An electron in a layer with a magnetic field and a Robin wall: Temple and Lehmann bounds

In effective atomic units, H = −½ d²/dz² + 8z² acts in the 1D continuum region 0 < z < 1, with ∂ψ/∂z = ½ψ at z = 0 and ψ = 0 at z = 1. A magnetic field B = 4 lies in the plane of the walls, and the momentum along them centres its parabola at z = 0. Enclose E, the lowest level.

Bounds, including intermediate ones, are rounded outwards (lower ones down, upper ones up). Gaps and percentages come from the printed numbers.

If E < ρ ≤ E₂, the second level, then (H − E)(H − ρ) ≥ 0. That gives Temple's E ≥ ⟨H⟩ − variance/(ρ − ⟨H⟩) whenever ⟨H⟩ < ρ. Since 8z² ≥ 0, and the second level without it is at least 11.59, E₂ ≥ 11.59. Rounding down, take ρ = 11.

Put z = x and write ψ = f(x). On 0 < x < 1,
  Hf = [−f″ + 16x² f]/2.
The measure is dx, and f needs f′(0) = ½f(0) and f(1) = 0. The first three basis functions are
  f₁ = 2 + x − 3x²,  Hf₁ = 3 + 16x² + 8x³ − 24x⁴
  f₂ = x² − x³,  Hf₂ = −1 + 3x + 8x⁴ − 8x⁵
  f₃ = x³ − x⁴,  Hf₃ = −3x + 6x² + 8x⁵ − 8x⁶
i, j | ⟨fᵢ, fⱼ⟩ | ⟨fᵢ, Hfⱼ⟩ | ⟨Hfᵢ, Hfⱼ⟩
1, 1 | 79/30 | 1649/210 | 3517/105
1, 2 | 7/60 | 229/420 | 3533/630
2, 2 | 1/105 | 31/315 | 1205/693
1, 3 | 13/210 | 143/420 | 4597/990
2, 3 | 1/168 | 13/180 | 624/385
3, 3 | 1/252 | 409/6930 | 26288/15015

Alone, f₁ has ⟨H⟩ = 1649/553 ≈ 2.9819 and variance 3.828. Subtracting 3.828/8.018 ≈ 0.4774 gives E ≥ 2.504.
The 2×2 secular equation 6069ε² − 109394ε + 251629 = 0 has roots 2.7067 and 15.319 (rounded up), so E ≤ 2.7067. Lehmann's vector, which maximizes the Temple bound, is near
  f = 2f₁ − 5f₂ = 4 + 2x − 11x² + 5x³,
  Hf = 11 − 15x + 32x² + 16x³ − 88x⁴ + 40x⁵,
with ⟨H⟩ = 3617/1329 ≈ 2.7216 and variance 0.3308. Subtracting 0.3308/8.278 ≈ 0.0400 gives E ≥ 2.6816.
The 3×3 secular equation ε³ − 55.7136ε² + 692.845ε − 1486.15 ≈ 0 has roots 2.7047, 14.135 and 38.875 (rounded up), so E ≤ 2.7047. Lehmann's vector is near
  f = 2f₁ − 7f₂ + 2f₃ = 4 + 2x − 13x² + 9x³ − 2x⁴,
  Hf = 13 − 27x + 44x² + 16x³ − 104x⁴ + 72x⁵ − 16x⁶,
with ⟨H⟩ = 151786/55979 ≈ 2.71148 and variance 0.1907. Subtracting 0.1907/8.289 ≈ 0.02301 gives E ≥ 2.6884.

More polynomials close the gap, which is given relative to Δ = E₂ − E ≈ 11.4:
functions | Ritz upper | Temple with Ritz's vector | Lehmann lower | gap/Δ | seconds
1 | 2.99 | 2.50 | 2.50 | 0.043 | 0.001
2 | 2.707 | 2.656 | 2.682 | 0.0022 | 0.003
3 | 2.705 | 2.681 | 2.688 | 0.0015 | 0.004
4 | 2.70270 | 2.70214 | 2.70239 | 2.7e-5 | 0.005
6 | 2.7026709 | 2.7026579 | 2.7026644 | 5.7e-7 | 0.008
8 | 2.7026706950 | 2.7026706845 | 2.7026706899 | 4.5e-10 | 0.01

The lower bound that each floor gives, with three functions (the last is min Hψ/ψ for a polynomial with one node):
floor | ρ | Lehmann
potential's minimum | 11.59 | 2.6900
local energy | 14 | 2.6978
At ρ = 11, raising the lower bound from 2.688 to 2.7026706899 closes 86% of the 3-function gap.

The lowest level of H + gz is concave in g, with slope ⟨z⟩. Local-energy bounds put it above 2.730123 at g = 0.1, above 2.675155 at g = −0.1 and below 2.702671 at g = 0. The two chords give 0.27452 ≤ ⟨z⟩ ≤ 0.27516.